Weighted clusters for the spin-1/2 XXZ model on the frustrated bilayer square lattice, J = (0.3, 1, 1), Δ = 3

Spins 1/2 sit on the infinite frustrated bilayer square lattice. Its 2D cell has two sites (A1, A2), and A1(1,0) is A1 shifted by (1,0) cells. Each cell's nine bonds form three symmetry classes:
class 1, J₁ = 0.3: A1–A1(1,0), A1–A1(0,1), A2–A2(1,0), A2–A2(0,1) (in a layer, making separate nets)
class 2, J₂ = 1: A1–A2 (rungs, making dimers)
class 3, J₃ = 1: A1–A2(1,0), A1–A2(−1,0), A1–A2(0,1), A1–A2(0,−1) (diagonals between the layers, making separate nets)
H = Σ J (SˣᵢSˣⱼ + SʸᵢSʸⱼ + Δ SᶻᵢSᶻⱼ) counts each bond once, with Δ = 3 and ħ = 1. Bound the ground-state energy per site, e.

Bounds are rounded outwards (lower ones down, upper ones up). Gaps and percentages come from the printed numbers.

Let t₁, t₂, t₃ be the means of ⟨SˣSˣ + SʸSʸ⟩ over each class and z₁, z₂, z₃ those of ⟨SᶻSᶻ⟩ over each class. Then e = 0.6 t₁ + 0.5 t₂ + 2t₃ + 1.8 z₁ + 1.5 z₂ + 6z₃. One bond splits by its total Sᶻ, with levels −0.375, −0.075, 0.225 in class 1; −1.25, −0.25, 0.75 in classes 2 and 3. Term by term, e ≥ −2 × 0.375 − (5/2) × 1.25 = −3.8750.

Any state bounds e from above. These repeat a unit along the given cell vectors, perhaps with commuting or disjoint gates on top, so that interval arithmetic can evaluate them on the infinite lattice.
optimized unit | repeated by | e ≤
four unentangled spins | (1,1) (1,−1) | −1.575 + 10⁻⁶
four spins with 18 commuting gates exp(−iθSᶻSᶻ), one a bond, in local axes | (1,1) (1,−1) | −1.6276
one 16-site cluster | (2,2) (2,−2) | −1.6086
one 16-site cluster joined by four 4-site gates | (2,2) (2,−2) | −1.6281

For Anderson's cluster bound, spread one cell's total couplings, 1.2 for t₁, 1 for t₂, 4 for t₃, 3.6 for z₁, 3 for z₂ and 12 for z₃, over the matching terms in a cluster, to make an operator W. Averaged over its symmetry copies, ⟨W⟩ = 2e in the ground state, so e ≥ λ/2 for its lowest eigenvalue λ. The weights can be tuned, and other terms added with weights that cancel over equivalent places, since neither changes that average. These are six of 50 clusters tried with tuned weights, each the best trade-off of bound and simplicity in its size range, except IV, picked as a weaker contrast:
I, a triangle with two of its 13 neighbours: A1, A2, A2(1,0), A2(0,1), A2(0,−1)
II, A1 with six of its nine neighbours: A1, A1(−1,0), A2, A2(−1,0), A1(1,0), A1(0,1), A1(0,−1)
III, A1 with seven of its nine neighbours: A1, A1(−1,0), A2, A2(−1,0), A1(1,0), A2(1,0), A1(0,1), A1(0,−1)
IV, a class-1 square with four of its 20 neighbours: A1, A1(1,0), A1(1,1), A1(0,1), A2, A2(1,0), A2(0,1), A2(1,1)
V, a class-3 bond with ten of its 14 neighbours: A1, A2(1,0), A2, A1(1,0), A1(−1,0), A2(2,0), A2(−1,0), A1(2,0), A1(0,1), A1(0,−1), A2(1,1), A2(1,−1)
VI, A1 with its nine neighbours and four further sites: A1, A2, A1(1,0), A1(−1,0), A1(0,1), A1(0,−1), A2(1,0), A2(−1,0), A2(0,1), A2(0,−1), A1(1,1), A1(1,−1), A1(−1,1), A1(−1,−1)

The table has certified lower bounds on e, with the number of free weights in brackets. The gap is from a row's best bound to the best trial state's energy, relative to that energy's magnitude, 1.6281.
cluster | sites | bonds by class | equal weights | tuned weights | added pair terms | added four-site terms | gap | seconds
I | 5 | 3+1+3 | −1.7862 | −1.7862 (4) | none free | −1.7862 (7) | 9.7% | <0.1
II | 7 | 5+2+5 | −1.8057 | −1.6582 (14) | −1.6570 (18) | −1.6524 (84) | 1.5% | 0.5
III | 8 | 6+3+6 | −1.7149 | −1.6491 (10) | −1.6489 (14) | −1.6465 (89) | 1.1% | 0.9
IV | 8 | 8+4+8 | −1.7983 | none free | none free | none free | 10% | 0.2
V | 12 | 10+4+12 | −1.7096 | −1.6354 (18) | −1.6351 (32) | not run | 0.43% | 10
VI | 14 | 16+5+16 | −1.6734 | −1.6344 (10) | −1.6313 (20) | not run | 0.20% | 9
On VI, tuned weights close 86% of the gap from −1.6734 and added pair terms 6.8%. The 7 sites of II beat the 8 of IV by 0.1459.

Number the sites of III from 1 to 8. Each row's terms share its weight evenly.
for | terms | equal weight | mean in a ground state of that W | tuned weight
t₁ | 1–2, 1–5 | 0.4 | −0.019 | 0.11
t₁ | 1–7, 1–8 | 0.4 | −0.025 | 0.27
t₁ | 3–4, 3–6 | 0.4 | −0.015 | 0.82
t₂ | 1–3 | 1/3 | 0.013 | 0.82
t₂ | 2–4, 5–6 | 2/3 | 0.005 | 0.18
t₃ | 1–4, 1–6 | 4/3 | −0.185 | 0.05
t₃ | 2–3, 3–5 | 4/3 | −0.104 | 1.86
t₃ | 3–7, 3–8 | 4/3 | −0.091 | 2.09
z₁ | 1–2, 1–5 | 1.2 | −0.207 | 0.71
z₁ | 1–7, 1–8 | 1.2 | −0.209 | −2.2
z₁ | 3–4, 3–6 | 1.2 | −0.213 | 5.09
z₂ | 1–3 | 1 | 0.195 | −1.68
z₂ | 2–4, 5–6 | 2 | 0.226 | 4.68
z₃ | 1–4, 1–6 | 4 | −0.230 | −0.09
z₃ | 2–3, 3–5 | 4 | −0.235 | 7.18
z₃ | 3–7, 3–8 | 4 | −0.234 | 4.91
Equal weights let t₃ be −0.185 on 1–4 but −0.091 on the equivalent 3–7. Tuning gives these two terms the weights 0.025 and 1.0, and both means become −0.078 in a mixture of the tuned W's lowest states. For total Sᶻ = 0, 1, 2, 3, 4, W's lowest levels are −3.2944, −3.2974, −3.2983, −3.2959, 4.6500. With these rounded weights, interval Cholesky factorization proves W ≥ −3.2984, so e ≥ −1.6492. The table's −1.6491 comes from a separate certificate, with the weights tuned to seven decimals.

The best lower bound is the table's entry for VI with added pair terms, whose certificate isn't printed. So −1.6313 ≤ e ≤ −1.6281, which is 0.0531 to 0.0563 below the unentangled state's −1.575. Diagonalizing 16 sites with periods (2,2) (2,−2) gives an uncertified −1.6309.
uncertified mean | optimum of cluster VI | best trial state | difference × coefficient in e
t₁ | −0.0115 | −0.0057 | 0.0035
t₂ | 0.0046 | 0.0023 | −0.0012
t₃ | −0.0556 | −0.0514 | 0.0084
z₁ | −0.2373 | −0.2392 | −0.0034
z₂ | 0.2372 | 0.2392 | 0.0030
z₃ | −0.2407 | −0.2419 | −0.0072
The last column adds up to 0.0031, which differs from cluster VI's gap of 0.0032 owing to rounding.

Retuning cluster V, without added terms, at other values of Δ gives these bounds, beside some of its uncertified means:
Δ | e ≥ | z₁ | z₂ | z₃
0 | −0.6063 | −0.01 | 0.02 | −0.05
1 | −0.7668 | −0.05 | 0.03 | −0.12
2 | −1.1462 | −0.21 | 0.20 | −0.22
4 | −2.1447 | −0.24 | 0.24 | −0.24
5 | −2.6607 | −0.25 | 0.25 | −0.25
7 | −3.7005 | −0.25 | 0.25 | −0.25
Used as a trial state at another Δ, the original ground state has energy e + (0.6 z₁ + 0.5 z₂ + 2z₃)(Δ − 3), which can't be below that row's bound. Since e ≤ −1.6281, Δ = 5 gives 0.6 z₁ + 0.5 z₂ + 2z₃ ≥ (−2.6607 + 1.6281)/2 ≥ −0.517 and Δ = 2 gives 0.6 z₁ + 0.5 z₂ + 2z₃ ≤ (−1.1462 + 1.6281)/(−1) ≤ −0.481.